How low can the lattice energy of rigid-ion Gd₂Ge₂O₇ be, over all crystal structures?

Ions are modelled as classical hard spheres with central point charges: Gd³⁺ of radius 1 Å, Ge⁴⁺ of radius 0.5 Å and O²⁻ of radius 1.4 Å. Two ions that don't overlap have the energy Z_i Z_j/r, with r in Å, so the unit is e²/(4πε₀ Å), about 14.4 eV. The radii only define a model, which needn't reproduce a real compound. Bound E₀, the infimum of the Ewald energy per formula unit over all periodic arrangements with the composition Gd₂Ge₂O₇, at any density and with any cell.

Bounds are rounded outwards (lower ones down, upper ones up), and the separate crystals' energies up. Gaps come from the printed bounds, as does the final percentage saved, which is rounded up.

Onsager spreads each charge over its ion's surface. By Newton's theorem no pair energy changes, and the total with the self-energies Z²/(2R) is a nonnegative field energy. So E₀ ≥ −(18/1 + 32/0.5 + 28/1.4)/2 = −(18 + 64 + 20)/2 ≥ −51.0. Shells of like sign may overlap, since that only lowers their repulsion. So the cations' shells can grow by δ if the anions' shrink by δ. The best δ solves 18/(1 + δ)² + 32/(0.5 + δ)² = 28/(1.4 − δ)², and δ = 0.54 gives E₀ ≥ −(18/1.54 + 32/1.04 + 28/0.86)/2 ≈ −(11.6883 + 30.7692 + 32.5581)/2 ≥ −37.51.

The contact distances are Gd–Gd 2, Gd–Ge 1.5, Gd–O 2.4, Ge–Ge 1, Ge–O 1.9, O–O 2.8, and the radius ratios are 0.71 and 0.36. Each structure type (or its antitype) below has its free parameters tuned within a range and is shrunk until ions touch. Only the nearest shells are listed.
type | O around Gd | O around Ge | touching, to 0.5% | volume (Å³) | E, at most
pyrochlore | 2 at 2.40, 6 at 2.90 | 6 at 2.06, 6 at 3.93 | Gd–O | 170 | −28.36
The first is Fd-3m (origin choice 1) with a = 11.09, Gd at (5/8, 5/8, 5/8), Ge at (1/8, 1/8, 1/8), O at (0.182, 0, 0) and (1/2, 1/2, 1/2). Separate crystals, Gd₂O₃ (corundum type, −10.4278) + 2 GeO₂ (rutile type, −9.6114 each), give −29.65, which is lower.
The pyrochlore type lies 9.15 above the better smearing bound. No shells overlap in it, so all of that is field energy.

More generally, replace each pair energy by a smooth h_ij(r) that is no larger beyond contact. If the matrix of Fourier transforms ĥ_ij(k) is positive semidefinite, the sum of h over all pairs and self-pairs is a sum of squares over k, so E₀ ≥ −[2h_GdGd(0) + 2h_GeGe(0) + 7h_OO(0)]/2. A semidefinite program takes h_ij as a Gaussian-smoothed pair energy plus a polynomial in r² times a Gaussian, and interval arithmetic verifies it. Its dual is the relaxed optimum, a set of neighbour shells (uncertified, and counted only above 0.02 neighbours) that no crystal need have. Gaps are relative to the best lattice energy found.
method | O touching Gd | O touching Ge | h_GdGd(0), h_GeGe(0), h_OO(0) | lower bound | gap | seconds (per Gaussian width)
ionic radii | – | – | 9.000, 32.000, 2.857 | −51.0 | 72% | –
shifted radii | – | – | 5.844, 15.385, 4.651 | −37.51 | 27% | –
degree 3 | 3.65 | 9.87 | 4.841, 11.536, 4.750 | −33.01 | 11% | 0.5
degree 7 | 4.97 | 7.64 | 4.666, 11.250, 4.553 | −31.86 | 7.5% | 0.9
degree 15 | 5.09 | 7.47 | 4.680, 11.283, 4.518 | −31.78 | 7.2% | 1.7
degree 23 | 5.09 | 7.47 | 4.680, 11.283, 4.517 | −31.78 | 7.2% | 2.5
So −31.78 ≤ E₀ ≤ −29.65.

nearest shells | relaxed optimum | pyrochlore type
Gd around Gd | 4.33 at 4.15, 5.88 at 6.36 | 6 at 3.92, 12 at 6.79
Ge around Gd | 4.95 at 3.66, 8.48 at 5.84 | 6 at 3.92, 6 at 5.54
O around Gd | 5.09 at 2.40, 9.82 at 4.09 | 2 at 2.40, 6 at 2.90
Ge around Ge | 9.45 at 3.17, 1.92 at 3.84 | 6 at 3.92, 12 at 6.79
O around Ge | 7.47 at 1.90, 19 at 3.56 | 6 at 2.06, 6 at 3.93
O around O | 12.3 at 2.80, 10.8 at 4.23 | 3.43 at 2.85, 3.43 at 2.97
Without the hard cores between like charges, the bound falls to −33.57, and the optimum has O–O pairs at 2.28.

So forming Gd₂Ge₂O₇ from the separate crystals above can save at most 7.2% of their lattice energy.